Two strictly correlated electrons in a power-law cloud with a power-law core

In continuous three-dimensional space, two electrons have a density ρ that is the sum of a part ∝ (1 + r²/4)⁻⁵, holding 0.5, and a part ∝ (1 + r²/36)⁻⁴, holding 1.5. Pairs at distance d repel with w = 1/d. V is the least mean repulsion of any plan, a joint distribution of the two positions with density ρ.

Bounds on the repulsion are rounded outwards (lower ones down, upper ones up). Gaps come from the printed numbers.

The distance is at most r₁ + r₂, with equality on opposite sides of the centre. Its mean is therefore at most ∫rρ ≈ 0.5·1.358 + 1.5·5.093 ≈ 8.319, and as w is falling and convex, V ≥ w(∫rρ) ≥ 0.120. Placing the second electron at −r₁ gives V ≤ ∫ρ/(4r) ≤ 0.234. Convexity also makes it best to match small radii with large ones, since swapping partners brings two distances closer together whenever one pair has both larger radii. With N(r) the mean number within r, the optimal plan has N(r₁) = t and N(r₂) = 2 − t, for t uniform in (0, 1). The two radii meet at r = 3.49.

To bound its energy, cut t into K equal slices. Since w is convex, a pair's mean repulsion in a slice is at least w at its mean distance (Jensen), and at most the chord of w there, drawn across all distances that the positions' ranges allow (w at the least, if they are unbounded). For K = 5, with the chords from unrounded radii:
t | inner radius | outer radius | mean distance | repulsion ≥ | ≤
0 to 0.2 | 0 to 1.00 | 8.06 to ∞ | 0.697 + 11.1 | 0.0847 | 0.1241
0.2 to 0.4 | 1.00 to 1.51 | 6.21 to 8.06 | 1.25 + 7.03 | 0.1207 | 0.1233
0.4 to 0.6 | 1.51 to 2.11 | 5.09 to 6.21 | 1.798 + 5.617 | 0.1348 | 0.1367
0.6 to 0.8 | 2.11 to 2.79 | 4.24 to 5.09 | 2.446 + 4.650 | 0.1409 | 0.1426
0.8 to 1 | 2.79 to 3.49 | 3.49 to 4.24 | 3.14 + 3.86 | 0.1428 | 0.1445

Averaging over the slices, with the last upper bound standing for V in gap/V:
K | V ≥ | V ≤ | gap/V | time
1 | 0.120 | 0.287 | 133% | <0.01 s
2 | 0.122 | 0.166 | 35% | <0.01 s
5 | 0.12478 | 0.13424 | 7.5% | 0.01 s
20 | 0.12563 | 0.12686 | 0.98% | 0.05 s
100 | 0.125783 | 0.125925 | 0.11% | 0.2 s
500 | 0.1258031 | 0.1258215 | 0.015% | 1 s

The dual certificate is the Kantorovich potential u, with u′(r) = w′(r + f), where f is the partner's radius, and u(∞) = 0. Then u(r₁) + u(r₂) − w(d) is greatest on the plan, where it equals 0.247, so V = ∫ρu − 0.247. Uncertified values:
r | N(r) | f | w(r + f) | u(r) | u(f)
0.31 | 0.010 | 17.7 | 0.056 | 0.247 | 0.056
0.55 | 0.049 | 12.1 | 0.079 | 0.246 | 0.081
0.87 | 0.149 | 8.85 | 0.103 | 0.243 | 0.107
1.2 | 0.280 | 7.16 | 0.120 | 0.239 | 0.128
1.6 | 0.433 | 5.99 | 0.132 | 0.232 | 0.146
2.1 | 0.598 | 5.10 | 0.139 | 0.223 | 0.163
2.6 | 0.745 | 4.45 | 0.142 | 0.213 | 0.176
3.1 | 0.889 | 3.90 | 0.143 | 0.203 | 0.187
3.7 | 1.057 | 3.29 | 0.143 | 0.191 | 0.199
4.6 | 1.290 | 2.48 | 0.141 | 0.173 | 0.216
6.2 | 1.599 | 1.51 | 0.130 | 0.143 | 0.234
8.8 | 1.848 | 0.878 | 0.103 | 0.108 | 0.243